A ground-state bootstrap for a spin-½ chain with YXY, XZ, ZX and YY terms

Each site n ∈ ℤ has a spin ½, with Pauli matrices Xₙ, Yₙ, Zₙ, and

H = Σₙ [−YₙXₙ₊₁Yₙ₊₂ + 0.5 (XₙZₙ₊₁ + ZₙXₙ₊₁ + YₙYₙ₊₁)].

Without a trial state, bound ⟨YₙXₙ₊₁Yₙ₊₂⟩ and the energy per site, e, in every translation-invariant ground state.

Bounds are rounded outwards (lower ones down, upper ones up). Widths and percentages come from the printed bounds.

A ground state is stationary and no local operator A can lower its energy, so ⟨[H, A]⟩ = 0 and ⟨A†[H, A]⟩ ≥ 0. Here

[H, Xₙ] = 2i(0.5Xₙ₋₁Yₙ − 0.5Yₙ₋₁Zₙ + 0.5YₙXₙ₊₁ − 0.5ZₙYₙ₊₁ + Yₙ₋₂Xₙ₋₁Zₙ + ZₙXₙ₊₁Yₙ₊₂),
[H, Yₙ] = 2i(−0.5Xₙ₋₁Xₙ + 0.5Zₙ₋₁Zₙ − 0.5XₙXₙ₊₁ + 0.5ZₙZₙ₊₁ − Yₙ₋₁ZₙYₙ₊₁),
[H, Zₙ] = 2i(0.5Yₙ₋₁Xₙ − 0.5Zₙ₋₁Yₙ + 0.5XₙYₙ₊₁ − 0.5YₙZₙ₊₁ − Yₙ₋₂Xₙ₋₁Xₙ + Yₙ₋₁YₙYₙ₊₁ − XₙXₙ₊₁Yₙ₊₂).

A semidefinite program over locally translation-invariant density matrices on four spins gives only ⟨YₙXₙ₊₁Yₙ₊₂⟩ ≥ −1. Each line adds one equation, or the real part of one inequality, rescaled and with its strings translated to the origin. It was picked for its gain and brevity, from up to 12 violated ones tried at that step. Its value at the previous optimum and the program's new bound follow. Any last steps that gained almost nothing are left out.
- A = Z₁: ⟨X₁Z₂ + 2Y₁Y₂ + Z₁X₂ − 6Y₁X₂Y₃⟩ ≤ 0 (was 6.00), and now ⟨YₙXₙ₊₁Yₙ₊₂⟩ ≥ −0.311.
- A = Y₁ + 2iZ₁ − 2Y₂: ⟨2X₁ + 2Z₁ − 5X₁Z₂ − 5Z₁X₂ − 4Y₁Y₃ + 19Y₁X₂Y₃ + 2Z₁X₂X₃ − 2Z₁Y₂Y₃ − 2Z₁Z₂Z₃ − 4Y₁X₂X₃Y₄⟩ ≥ 0 (was −9.59), and now ⟨YₙXₙ₊₁Yₙ₊₂⟩ ≥ −0.225.
- A = 2X₁ − 2Z₂ + X₁Z₂: ⟨5X₁Z₂ + 5Y₁Y₂ + 4Y₁Y₃ − 2X₁X₂Z₃ − 2X₁Y₂Y₃ + 2X₁Z₂Z₃ − 23Y₁X₂Y₃ + 2Y₁Y₂Z₃ − 8Z₁Y₂Y₃ + 4X₁Y₂X₃Y₄ − 4Y₁X₂Y₃Z₄⟩ ≤ 0 (was 6.36), and now ⟨YₙXₙ₊₁Yₙ₊₂⟩ ≥ −0.204.
- A = 2Z₁ − X₂ + iY₁Z₂: ⟨2X₁Z₂ + 4Y₁Y₂ + 4Z₁X₂ − Y₁Y₃ + 2Z₁Z₃ − 16Y₁X₂Y₃ − 4Y₁Y₂Z₃ + 4Z₁Y₂Y₃ + 2Y₁X₃Y₄⟩ ≤ −1 (was 1.47), and now ⟨YₙXₙ₊₁Yₙ₊₂⟩ ≥ −0.178.

Starting afresh from ⟨YₙXₙ₊₁Yₙ₊₂⟩ ≤ 1:
- A = Y₁Z₂: ⟨X₁ + Z₁ + 2Y₁Y₂ − X₁X₂Z₃ + Y₁X₂Y₃ − Y₁Y₂Z₃ + Z₁Z₂Z₃ − 2Y₁X₂X₃Y₄⟩ = 0 (was 1.00), and now ⟨YₙXₙ₊₁Yₙ₊₂⟩ ≤ 0.961.

Starting afresh from e ≤ 1.310:
- A = 2Y₁ + Y₂ + 2iX₁X₂: ⟨11X₁Z₂ + 10Y₁Y₂ + 11Z₁X₂ + 6X₁X₃ − 21Y₁X₂Y₃ + 8Y₁Y₂Z₃ + 4Z₁Y₂Y₃⟩ ≤ −6 (was 33.42), and now e ≤ 0.054.
- A = Z₁ + iY₁Z₂: ⟨2X₁Z₂ + 2Y₁Y₂ + 2Z₁X₂ + Z₁Z₃ − 5Y₁X₂Y₃ + 2Z₁Y₂Y₃⟩ ≤ −1 (was 1.07), and now e ≤ 0.021.
- A = X₁Z₂ − Y₁Y₂: ⟨2X₁Z₂ + Y₁Y₂ + Z₁X₂ − X₁X₃ − Z₁Z₃ − 5Y₁X₂Y₃ − 2Y₁Y₂Z₃⟩ ≤ 0 (was 1.36), and now e ≤ −0.001.

The state may be averaged over complex conjugation and over the Pauli strings that commute with H, which settles many equations. With the remaining ones that fit the window (for single strings A within it), and the inequalities of all A on k adjacent spins, the bounds are as follows. Widths are those of e, relative to the estimate |e| ≈ 1.12255 from the trial state below.

spins | k | equations | ⟨YₙXₙ₊₁Yₙ₊₂⟩ | e | width / |e| | time
3 | 1 | 1 | −0.248 to 1 | −1.301 to 0.102 | 125% | 0.06 s
4 | 2 | 6 | −0.066 to 0.959 | −1.190 to −0.212 | 87% | 0.1 s
5 | 3 | 28 | 0.330 to 0.920 | −1.148 to −0.758 | 35% | 2 s
6 | 3 | 120 | 0.503 to 0.904 | −1.127 to −0.861 | 24% | 32 s

A matrix-product state of bond dimension 32 has ⟨YₙXₙ₊₁Yₙ₊₂⟩ = 0.8972 and proves e ≤ −1.12255. On five spins:

conditions | ⟨YₙXₙ₊₁Yₙ₊₂⟩
equations only | −0.905 to 0.920
equations, k = 1 | −0.221 to 0.920
equations, k = 2 | −0.064 to 0.920
equations, k = 3 | 0.330 to 0.920
e ≤ −1.12255 only | 0.803 to 0.968
equations, k = 3, e ≤ −1.12255 | 0.846 to 0.919

The interval from commutators, of width 0.590, is 3.6 times wider than the one from the trial energy, of width 0.165. On five spins positivity alone gives e ≥ −1.148, and commutators add nothing to these digits. Without a trial state, the best bounds are 0.503 ≤ ⟨YₙXₙ₊₁Yₙ₊₂⟩ ≤ 0.904 and −1.127 ≤ e ≤ −0.861. They come from the first table's row for six spins. The programs' certificates are not printed.